Two-electron density-matrix bounds for TlCl, (8e, 7o)

The bond length is set to 2.52 Å. H is the Coulomb Hamiltonian of 8 electrons in the 7 natural orbitals of a ¹A₁ CASSCF/def2-TZVP (core potential on Tl) solution, with 15 inner orbitals (8 a₁, 1 a₂, 3 b₁, 3 b₂) kept full. This finite model is defined by its integrals in double precision, and its lower bounds say nothing about the continuum.

Orbitals (C2v labels; main atomic weights; outer means beyond the valence shells):
1 (a₁): σ on Cl; Cl 3s 86%
2 (b₁), 3 (b₂): Cl 3pπ
4 (a₁): σ on Cl; Cl 3p 84%
5 (a₁): outer Cl dσ
6 (b₁), 7 (b₂): outer Cl dπ

The determinant Φ with occupations |2222000⟩ lies at −631.1079 hartree. E is H's lowest singlet eigenvalue, in millihartree (mEh) from there, and −E will be called the correlation energy. How closely does each positivity condition bound E, and what does it forbid?

Energy bounds are rounded outwards (lower ones down, upper ones up). The gaps and percentages that follow come from the printed numbers, and are rounded down where marked ≥.

⟨H⟩ is linear in the one- and two-electron density matrices (the moments), so its minimum under conditions that every state obeys is a lower bound, here certified in interval arithmetic. The minimizing moments are called the optimum. With annihilators a, occupations n = a†a and their total N, ⟨B†B⟩ ≥ 0 for any linear combination B of monomials aa (D), a†a† (Q) or a†a (G). For aaa (T1) or a†aa (T2), the three-electron terms cancel in ⟨B†B + BB†⟩ ≥ 0. The moments are spin-invariant, and obey the sum rules ⟨X(N − 8)⟩ = ⟨XS_z⟩ = 0 for X = 1 or a†a. So the 8 electrons form 10 singlet and 18 triplet pairs, and the 6 holes 6 and 9. The 209 distinct moments fill blocks of these sizes.
operators | A₁ | A₂ | B₁ | B₂
D, Q, spin 0 | 12 | 4 | 6 | 6
D, Q, spin 1 | 5 | 4 | 6 | 6
G, spin 0 | 17 | 8 | 12 | 12
G, spin 1 | 17 | 8 | 12 | 12
T1, spin 1/2 | 32 | 24 | 28 | 28
T1, spin 3/2 | 7 | 12 | 8 | 8
T2, spin 1/2 | 99 | 72 | 86 | 86
T2, spin 3/2 | 39 | 36 | 36 | 36

H couples Φ by V = 146 mEh to a function with occupations |2121110⟩ that lies Δ = 1576 above it, so those two alone reach about Δ/2 − √(V² + Δ²/4) = −13. Full CI (142 ¹A₁ functions) gives a state Ψ with the leading weights |2222000⟩ 0.971, |2121110⟩ 0.0056, |2211101⟩ 0.0056, |2220200⟩ 0.0038, |2112011⟩ 0.0033, |2220020⟩ 0.0023 and occupations 1.999, 1.985, 1.985, 1.971, 0.021, 0.019, 0.019. Ψ proves E ≤ −54.3239 and is numerically exact, so a lower bound's gap to that is its own slack. Among cheaper upper bounds, CISD (30 functions) gives −52.66, CISDT (72 functions) gives −53.05 and CISDTQ (121 functions) gives −54.3048.

In the ladder, Pauli caps each spin orbital at one electron. An eigenvalue is the least value of a condition's mean square over B with coefficients of norm 1, and the last column has those below −10⁻⁵ of the next two conditions, at each optimum.
conditions | E ≥ | gap | gap over −E | seconds | eigenvalues
D | −3790 | 3735.6761 | 6877% | 0.03 | Q −2.6, G −10
D+Pauli | −2227 | 2172.6761 | 3999% | 0.03 | Q −1.0, G −4.6
DQ | −281 | 226.6761 | 417% | 0.04 | G −0.70, T1 −0.16
DG | −68.36 | 14.0361 | 26% | 0.06 | Q −0.022, T1 −0.014
DQG | −59.45 | 5.1261 | 9.4% | 0.08 | T1 −0.0048, T2 −0.0067
DQG+T1 | −55.881 | 1.5571 | 2.9% | 0.1 | T2 −0.00069
DQG+T2 | −54.4016 | 0.0777 | 0.14% | 0.6 | –
DQG+T1+T2 | −54.4016 | 0.0777 | 0.14% | 0.8 | –

D alone lets orbital 1 [σ on Cl] hold 3.72 electrons, and Pauli closes 42% of the D gap.

The D+Pauli optimum violates Q, for example on orbitals 1, 4 [σ on Cl]. Take B₁ = a†₁↑a†₁↓ and B₂ = a†₄↑a†₄↓.
rounded mean of | Ψ | D+Pauli
B₁†B₁ = (1−n₁↑)(1−n₁↓) = 1 − n₁↑ − n₁↓ + n₁↑n₁↓ | 0.001 | 1.100
B₂†B₂ = (1−n₄↑)(1−n₄↓) = 1 − n₄↑ − n₄↓ + n₄↑n₄↓ | 0.009 | 1.082
B₁†B₂ = a₁↓a₁↑a†₄↑a†₄↓ = a†₄↑a†₄↓a₁↓a₁↑ | 0.002 | −2.085
In the last column the cross term's size exceeds the Cauchy–Schwarz limit √(1.100×1.082) = 1.091. For B = B₁ + B₂, ⟨B†B⟩ = 1.100 + 1.082 − 2×2.085 = −1.988, against 0.014 in Ψ. In all, Q closes 90% of the D+Pauli gap. Imposing this 2×2 block alone gives E ≥ −2146, or 4.2% of the gain from Q. All of Q on these 2 orbitals gives E ≥ −1979, or 13% of that gain.

The DQ optimum violates G, for example on orbitals 5 [outer Cl dσ] and 6 [outer Cl dπ]. Take B₁ = a†₆↓a₅↓ and B₂ = a†₅↑a₆↑.
rounded mean of | Ψ | DQ
B₁†B₁ = n₅↓(1−n₆↓) = n₅↓ − n₅↓n₆↓ | 0.009 | 0.000
B₂†B₂ = (1−n₅↑)n₆↑ = n₆↑ − n₅↑n₆↑ | 0.008 | 0.000
B₁†B₂ = a†₅↓a₆↓a†₅↑a₆↑ = a†₅↑a†₅↓a₆↓a₆↑ | 0.004 | 0.064
In the last column B₁ has a mean square of about zero, which by Cauchy–Schwarz leaves no room for such a cross term. For B = B₁ − B₂, ⟨B†B⟩ = 0.000 + 0.000 − 2×0.064 = −0.128, against 0.009 in Ψ. In all, G closes 98% of the DQ gap. Imposing this 2×2 block alone gives E ≥ −274, or 3.2% of the gain from G. All of G on these 2 orbitals gives E ≥ −269, or 5.4% of that gain.

The DG optimum violates Q, for example on orbitals 1 [σ on Cl], 2 [Cl 3pπ] and 6 [outer Cl dπ]. Take B₁ = a†₆↑a†₆↓, B₂ = a†₂↑a†₂↓ and B₃ = a†₁↑a†₁↓.
rounded mean of | Ψ | DG
B₁†B₁ = (1−n₆↑)(1−n₆↓) = 1 − n₆↑ − n₆↓ + n₆↑n₆↓ | 0.9860 | 0.9845
B₂†B₂ = (1−n₂↑)(1−n₂↓) = 1 − n₂↑ − n₂↓ + n₂↑n₂↓ | 0.0027 | 0.0037
B₃†B₃ = (1−n₁↑)(1−n₁↓) = 1 − n₁↑ − n₁↓ + n₁↑n₁↓ | 0.0006 | 0.0015
B₁†B₂ = a₆↓a₆↑a†₂↑a†₂↓ = a†₂↑a†₂↓a₆↓a₆↑ | −0.0473 | −0.0661
B₁†B₃ = a₆↓a₆↑a†₁↑a†₁↓ = a†₁↑a†₁↓a₆↓a₆↑ | −0.0139 | −0.0385
B₂†B₃ = a₂↓a₂↑a†₁↑a†₁↓ = a†₁↑a†₁↓a₂↓a₂↑ | 0.0010 | −0.0028
For B = B₁ + 6B₂ + 6B₃, the last column gives ⟨B†B⟩ = 0.9845 + 36×0.0037 + 36×0.0015 − 12×0.0661 − 12×0.0385 − 72×0.0028 = −0.2851, against 0.4424 in Ψ. In all, Q closes 63% of the DG gap. Imposing this 3×3 block alone gives E ≥ −68.09, or 3.0% of the gain from Q. All of Q on these 3 orbitals gives E ≥ −68.09, or 3.0% of that gain.

The DQG optimum violates T1, for example on orbitals 2 [Cl 3pπ], 4 [σ on Cl], 5 [outer Cl dσ] and 6 [outer Cl dπ]. Take B₁ = a₅↑a₄↓a₂↑ and B₂ = a₆↑a₂↓a₂↑ (braces are anticommutators).
rounded mean of | Ψ | DQG
{B₁†, B₁} = n₂↑n₄↓n₅↑ + (1−n₂↑)(1−n₄↓)(1−n₅↑) = 1 − n₂↑ − n₄↓ − n₅↑ + n₂↑n₄↓ + n₂↑n₅↑ + n₄↓n₅↑ | 0.0057 | 0.0058
{B₂†, B₂} = n₂↑n₂↓n₆↑ + (1−n₂↑)(1−n₂↓)(1−n₆↑) | 0.0029 | 0.0001
{B₁†, B₂} = [n₂↑ + (1−n₂↑)]a†₄↓a†₅↑a₆↑a₂↓ = a†₄↓a†₅↑a₆↑a₂↓ | 0.0022 | 0.0034
In the last column the cross term's size exceeds the Cauchy–Schwarz limit √(0.0058×0.0001) = 0.0008. For B = B₁ − 2B₂, ⟨B†B + BB†⟩ = 0.0058 + 4×0.0001 − 4×0.0034 = −0.0074, against 0.0085 in Ψ. In all, T1 closes 70% of the DQG gap. Imposing this 2×2 block alone gives E ≥ −59.36, or 2.5% of the gain from T1. All of T1 on these 4 orbitals gives E ≥ −59.13, or 9.0% of that gain.

The DQG optimum violates T2, for example on orbitals 2 [Cl 3pπ], 4 [σ on Cl], 5 [outer Cl dσ] and 6 [outer Cl dπ]. Take B₁ = a†₆↓a₆↑a₄↑ and B₂ = a†₅↓a₆↑a₂↑.
rounded mean of | Ψ | DQG
{B₁†, B₁} = n₄↑n₆↑(1−n₆↓) + (1−n₄↑)(1−n₆↑)n₆↓ = n₆↓ + n₄↑n₆↑ − n₄↑n₆↓ − n₆↑n₆↓ | 0.0040 | 0.0026
{B₂†, B₂} = n₂↑(1−n₅↓)n₆↑ + (1−n₂↑)n₅↓(1−n₆↑) | 0.0030 | 0.0003
{B₁†, B₂} = −[n₆↑ + (1−n₆↑)]a†₄↑a†₅↓a₆↓a₂↑ = −a†₄↑a†₅↓a₆↓a₂↑ | −0.0022 | −0.0034
In the last column the cross term's size exceeds the Cauchy–Schwarz limit √(0.0026×0.0003) = 0.0009. For B = B₁ + B₂, ⟨B†B + BB†⟩ = 0.0026 + 0.0003 − 2×0.0034 = −0.0039, against 0.0026 in Ψ. In all, T2 closes 98% of the DQG gap. Imposing this 2×2 block alone gives E ≥ −59.12, or 6.5% of the gain from T2. All of T2 on these 4 orbitals gives E ≥ −58.29, or 23% of that gain.

The DQG+T1 optimum violates T2, for example on orbitals 4 [σ on Cl] and 5 [outer Cl dσ]. For B = a†₄↓a₅↑a₄↑, {B†, B} = n₄↑(1−n₄↓)n₅↑ + (1−n₄↑)n₄↓(1−n₅↑) = n₄↓ − n₄↑n₄↓ + n₄↑n₅↑ − n₄↓n₅↑ has the mean 0.00027 in Ψ, but −0.00013 in that optimum. In all, T2 closes 95% of the DQG+T1 gap. Imposing this inequality alone gives E ≥ −55.869, or 0.8% of the gain from T2. All of T2 on these 2 orbitals gives E ≥ −55.868, or 0.9% of that gain.

The optima's moments, here and above, are uncertified. In this selection, n with no arrow counts both spins, and S is an orbital's spin.
rounded mean of | Ψ | DQG+T1+T2 | DQG+T1 | DQG | DQ
n₁ | 1.999 | 1.999 | 1.998 | 1.998 | 1.999
n₂, n₃ | 1.985 | 1.985 | 1.984 | 1.981 | 1.884
n₄ | 1.971 | 1.971 | 1.971 | 1.974 | 1.884
n₅ | 0.021 | 0.022 | 0.023 | 0.026 | 0.117
n₆, n₇ | 0.019 | 0.019 | 0.020 | 0.021 | 0.116
a†₅↑a†₅↓a₄↓a₄↑ | −0.062 | −0.062 | −0.063 | −0.052 | −0.260
a†₆↑a†₆↓a₂↓a₂↑ | −0.047 | −0.048 | −0.049 | −0.054 | −0.244
a†₆↑a†₆↓a₄↓a₄↑ | −0.047 | −0.047 | −0.048 | −0.054 | −0.134
S₄·S₅ | −0.008 | −0.008 | −0.009 | −0.009 | 0.000
S₂·S₆ | −0.006 | −0.006 | −0.007 | −0.006 | 0.000

So −54.4016 ≤ E ≤ −54.3239. CISD provably holds at least 52.66/59.45 ≥ 88.5% of the correlation energy by DQG, and 52.66/54.4016 ≥ 96.7% by DQG+T1+T2.